Saturation field of competing exchange on the pendant-spin hyperkagome lattice, J = (1, −1)

Spins 1/2 sit on the infinite hyperkagome lattice with one extra site hanging from every site. Its 3D cell has twelve sites (A1 to A6, B1 to B6), and A4(0,1,0) is A4 shifted by (0,1,0) cells. Each cell's 18 bonds form two symmetry classes:
class 1, J₁ = 1: A1–A2, A1–A3, A1–A4, A1–A5, A2–A4(0,1,0), A2–A5, A2–A6(0,1,0), A3–A4, A3–A5(0,0,1), A3–A6(−1,0,0), A4–A6, A5–A6(−1,0,−1) (making a connected net)
class 2, J₂ = −1: A1–B1, A2–B3, A3–B5, A4–B4, A5–B2, A6–B6 (to the pendant sites, making dimers)
H = Σ J Sᵢ·Sⱼ − h Σ Sᶻᵢ counts each bond once, with ħ = 1. Bound h*, the least h at which the fully polarized state is a ground state.

Bounds are rounded outwards (lower ones down, upper ones up), and a tiny safety margin can shift even round values. Gaps come from the printed bounds.

Let p₁, p₂ average the singlet projector Π = 1/4 − S·S by class, and n average ν = 1/2 − Sᶻ. A cell's energy exceeds the polarized state's by −12p₁ + 6p₂ + 12hn. Since 0 ≤ Πᵢⱼ ≤ νᵢ + νⱼ, and the antiferromagnetic couplings sum to 4 at A1 and 0 at B1, h* ≤ 4.

Give a magnon, or one flipped spin, the amplitudes u = 0, −6, 0, 0, 6, 6, 0, 1, −1, 0, 0, 1 on A1, A2, A3, A4, A5, A6, B1, B2, B3, B4, B5, B6, changing sign with each step along the third axis. A bond's Π is then (Δu)²/2, and by class Σ(Δu)² is 6 × 6² + 3 × 12² = 648 and 3 × 5² = 75. So h* ≥ (648 − 75)/(2 × 111) = 191/74 > 2.581.

A search for compact bound states of two, three or four magnons found none that beats one magnon.

Spread the coefficients of −12p₁ + 6p₂ + 12hn over a cluster to make an operator W, perhaps with added terms whose weights cancel over equivalent places. If W ≥ 0, then summing its symmetry copies shows that no state lies below the polarized one, so h* ≤ h. Here is one of 5 clusters tried with tuned weights, the best trade-off of bound and simplicity in its size range:
I, a class-1 triangle with one of its nine neighbours: A1, A2, A5, B3
The table has the best h at which a search by Newton's method certified each, to 0.001, with the number of free weights in brackets.
cluster | sites | equal weights | tuned weights | added pair terms | added three-site terms | gap relative to 2.581 | seconds
I | 4 | 3.001 | 2.582 (2) | 2.582 (4) | 2.582 (5) | 0.039% | 0.2

At h = 2.59, number the sites of I from 1 to 4 and share out these weights evenly:
Π, class 1, total −12: −8 over 1–2, 2–3; −4 over 1–3
Π, class 2, total 6: 6 over 2–4
ν, A sites, total 15.54: 12.04 over 1, 3; 3.5 over 2
ν, B sites, total 15.54: 15.54 over 4
With 1 to 4 flipped spins, W's lowest levels are 0.016, 5.8, 17, 31. Interval Cholesky factorization proves W ≥ 0.016 outside the polarized state, where it vanishes, so h* ≤ 2.59. The table's 2.582 comes from a separate certificate at that h, with the weights tuned to seven decimals.

The best upper bound is the table's entry for I with tuned weights, whose certificate isn't printed. So 2.581 ≤ h* ≤ 2.582. The two sides are only 0.001 apart.